Certified bond orders and spin densities of an acyclic C₁₂H₁₄ non-Kekulé diradical in the Hubbard model

The molecule is C₁₂H₁₄, with the SMILES [CH2]C(=C)C(=C)C([CH2])=CC=CC=C. Its 12 carbons, numbered in that order, have one π orbital each, and the 11 bonds are 1–2–3, 4–5, 6–7, 8–9–10–11–12, 2–4, 4–6 and 6–8. The Hamiltonian is H = −t Σ hᵢⱼ + U Σ nᵢ↑nᵢ↓, where hᵢⱼ = Σσ (c†ᵢσ cⱼσ + h.c.) hops along a bond. Here t = 1 and U = 4, so energies are in units of t.

Consider the lowest state of this finite lattice model with 12 π electrons and total spin S = Sᶻ = 1, or the equal mixture if there are several. We bound its expectation values of 12 local operators X, such as h₄₅, Sᶻ₁, n₁↑n₁↓ and S₄·S₅. A bond's order is ⟨hᵢⱼ⟩/2.

Bounds are rounded outwards (lower ones down, upper ones up, after a tiny safety margin that can shift even round values). Ratios and percentages come from the printed numbers.

The Hückel levels are ±2.181, ±1.760, ±1.414, ±0.899, ±0.579 and 0 (twice), so 12 free electrons leave an open shell, with two in the two orbitals at 0. A Lanczos vector of spin 1 over 627,264 determinants shows that the lowest triplet has ⟨H⟩ ≤ −6.2143, against −5.1009 for the best determinant found, a correlation energy of 1.1134. So that triplet's ⟨X⟩ lies between the least and greatest values over all moments that obey its ceiling on ⟨H⟩, make ⟨A†B⟩ a positive semidefinite matrix, and have ⟨A†Z⟩ = 0 for Z = Σnᵢ − 12 and the total Sᶻ − 1 and S⁺. They are also invariant under particle–hole conjugation and the symmetry (1↔3). A and B run over 1, cᵢσ, nᵢ, nᵢ↑nᵢ↓, cᵢ↑cᵢ↓ and the spins Sᵢ and the families below, together with adjoints, spin-rotated images and i ↔ j.

level | added | moments | ⟨H⟩ ≥ | room under the ceiling | room/correlation energy | seconds for all X
1 | nᵢ↓cᵢ↑ on the 12 atoms | 636 | −7.0663 | 0.8520 | 77% | 4.8
2 | Sᶻᵢcⱼ↑ + S⁻ᵢcⱼ↓ on the 11 bonds | 1195 | −6.5387 | 0.3244 | 29% | 22
3 | c†ᵢσ cⱼσ′ and cᵢσ cⱼσ′ on the 11 bonds | 1946 | −6.4800 | 0.2657 | 24% | 87
4 | stationarity conditions, ⟨[H, A†B]⟩ = 0, true of any eigenstate, for A and B of the form cᵢ↑ or nᵢ↓cᵢ↑ | 2085 | −6.4635 | 0.2492 | 22% | 160

Each end of each interval on ⟨X⟩ has its own verified certificate.

X | free electrons | level 1 | level 2 | level 3 | level 4 | symmetry-averaged trial state
h₁₂ | 1.318 | [0.09, 1.42] | [0.47, 1.31] | [0.536, 1.284] | [0.676, 1.112] | 0.996
h₂₄ | 0.711 | [−0.37, 1.70] | [0.01, 1.39] | [0.077, 1.320] | [0.204, 1.159] | 0.617
h₄₅ | 1.709 | [−0.32, 1.92] | [0.31, 1.76] | [0.403, 1.717] | [0.589, 1.432] | 1.241
h₄₆ | 0.747 | [−0.36, 1.72] | [0.03, 1.40] | [0.102, 1.347] | [0.201, 1.194] | 0.635
h₆₇ | 1.508 | [−0.33, 1.91] | [0.12, 1.71] | [0.225, 1.663] | [0.364, 1.411] | 1.131
h₄₅ − h₂₄ | 0.998 | [−1.57, 1.90] | [−0.79, 1.49] | [−0.659, 1.415] | [−0.408, 1.140] | 0.624
Sᶻ₁ | 0.250 | [−0.31, 0.50] | [−0.18, 0.47] | [−0.126, 0.451] | [−0.091, 0.423] | 0.316
Sᶻ₂ | 0.000 | [−0.31, 0.46] | [−0.29, 0.31] | [−0.263, 0.274] | [−0.227, 0.187] | −0.119
n₁↑n₁↓ | 0.187 | [0.000, 0.186] | [0.012, 0.129] | [0.015, 0.122] | [0.035, 0.090] | 0.057
n₆↑n₆↓ | 0.250 | [0.00, 0.36] | [0.039, 0.224] | [0.045, 0.213] | [0.081, 0.184] | 0.119
S₂·S₄ | −0.047 | [−0.72, 0.72] | [−0.53, 0.17] | [−0.467, 0.143] | [−0.428, 0.131] | −0.119
S₄·S₅ | −0.274 | [−0.74, 0.74] | [−0.67, 0.02] | [−0.655, −0.043] | [−0.592, −0.102] | −0.490

Level 1 proves that the interaction lowers ⟨n₁↑n₁↓⟩. No level proves that bond 4–5 has a higher order than 2–4, that the interaction lowers ⟨S₄·S₅⟩ or that the spin density on atom 2 is negative, as in the trial state. Subtracting level 4's intervals of h₄₅ and h₂₄ would give [−0.570, 1.228], 1.16 times as wide as bounding the difference itself. Stationarity narrows the intervals by 8% for S₂·S₄ up to 49% for n₁↑n₁↓.

A worse trial state raises the ceiling. At level 3 the interval for h₂₄ then grows like this:

ceiling raised by | room | interval | width/√room
0 | 0.2657 | [0.077, 1.320] | 2.4
0.3 | 0.5657 | [−0.197, 1.564] | 2.3
0.8 | 1.0657 | [−0.522, 1.794] | 2.2
4 | 4.2657 | [−1.710, 2.001] | 1.8

From the first row to the third, the width goes as the room to the power 0.45, near the ½ expected if the least energy at fixed ⟨X⟩ is quadratic in ⟨X⟩.